Two qubits with XY exchange, and one mode with rotating-wave coupling

With Pauli matrices X, Y, Z and an untruncated oscillator a, in units of a's quantum,
H = 0.5(Z₁ + Z₂) − 0.25(X₁X₂ + Y₁Y₂) + a†a + [(0.6X₂ − 0.6iY₂)a† + h.c.].
Bound the ground energy E from below, by sums of squares and by constraints on the ground state's moments.

Bounds are rounded outwards (lower ones down, upper ones up). Gaps and percentages come from the printed numbers.

H is real and commutes with Z₁Z₂(−1)^(a†a). A Ritz state with up to 2 quanta gives E ≤ −1.29999999, which is S ≈ 0.300 below the uncoupled level at −1.000. Dropping the square A†A with A = 0.6X₂ − 0.6iY₂ + a leaves −0.72 + 0.5Z₁ − 0.22Z₂ − 0.25(X₁X₂ + Y₁Y₂), so E ≥ −1.5966, a gap of 0.99 S.

Any other squares A†A may be dropped too, if what remains acts on the qubits alone. Letting A combine a, a† and qubit operators of the same symmetry gives −1.4101, closing 63% of that gap. Further terms in A, the best pair first, with the runners-up in brackets:
Z₂a and Z₂a†: −1.30000001, 99.99999% closed (in their place, the pair with Z₁Z₂a would reach about −1.30000001 and that with Z₁a −1.36080964).

Pruned and rounded, such a certificate is H = R + Σ Qᵢⱼvᵢ†vⱼ, with Q positive semidefinite and given by its lower triangle:
v = (X₂, iY₂, X₁Z₂, iY₁Z₂, a, a†, Z₂a, Z₂a†),
Q = [0.305; −0.157, 0.305; 0.018, −0.054, 0.089; −0.054, 0.018, −0.079, 0.089; 0.239, −0.239, 0.018, −0.018, 0.435; 0.072, 0.072, −0.018, −0.018, 0, 0.072; −0.225, 0.225, 0.016, −0.016, −0.063, 0, 0.435; 0.064, 0.064, −0.016, −0.016, 0, 0.063, 0, 0.058].
Expanding reproduces H's terms with oscillators, here up to adjoints:
X₂a: 0.239 + 0.072 + 0.225 + 0.064 = 0.6
iY₂a: 0.225 + 0.064 + 0.239 + 0.072 = 0.6
a†a: 0.435 + 0.072 + 0.435 + 0.058 = 1
X₁a: 0.016 − 0.016 = 0
iY₁a: 0.016 − 0.016 = 0
X₁Z₂a: 0.018 − 0.018 = 0
iY₁Z₂a: 0.018 − 0.018 = 0
Z₂a†a: −2·0.063 + 2·0.063 = 0
What remains is R = −0.918 + 0.342Z₁ + 0.06Z₂ − 0.142(X₁X₂ + Y₁Y₂), whose lowest eigenvalue gives E ≥ −1.32. This short version closes 93% of the first gap.

Allowing every A that is linear in the oscillator is the same as minimizing ⟨H⟩ over moments of degree 2 with all ⟨A†A⟩ ≥ 0, and gives −1.30000001. An eigenstate also has ⟨[H, O]⟩ = 0.
A ground state has ⟨O†[H, O]⟩ ≥ 0 as well, since O cannot lower its energy. One case limits the fourth moment:
O = a²: ⟨1.2X₂a†²a − 1.2iY₂a†²a + 2a†²a²⟩ ≤ 0.

With O running over the products whose commutator fits the degree, and ⟨Oᵢ†[H, Oⱼ]⟩ a positive matrix, these constraints leave the bound at −1.30000001, a gap of 6.7e-8 S, both at degree 2 (27 moments, 30 ms) and at degree 4 (65 moments, 60 ms). The solver's residuals are bounded with the ground state's ‖aᵏψ‖ ≤ 1.2ᵏ, which follows from taking those powers for O. Maximizing ⟨H⟩ under all the constraints gives E ≤ −1.2999999 with no trial state.

With ⟨H⟩ held below the Ritz bound, the squares and commutators of degree 4, with the limits on fourth moments, enclose these moments of the equal mixture of ground states:
moment | optimum with squares of degree 2 (uncertified) | proved
⟨Z₁⟩ | −0.852 | [−0.8521, −0.8520]
⟨Z₂⟩ | within 1e-4 of 0 | [−0.0001, 0.0001]
⟨X₁X₂⟩ | 0.385 | [0.3846, 0.3847]
⟨Y₁Y₂⟩ | 0.385 | [0.3846, 0.3847]
⟨X₂a⟩ | −0.462 | [−0.4616, −0.4615]
⟨iY₂a⟩ | −0.462 | [−0.4616, −0.4615]
⟨a²⟩ | within 1e-4 of 0 | [−0.0001, 0.0001]
⟨a†a⟩ | 0.426 | [0.4260, 0.4261]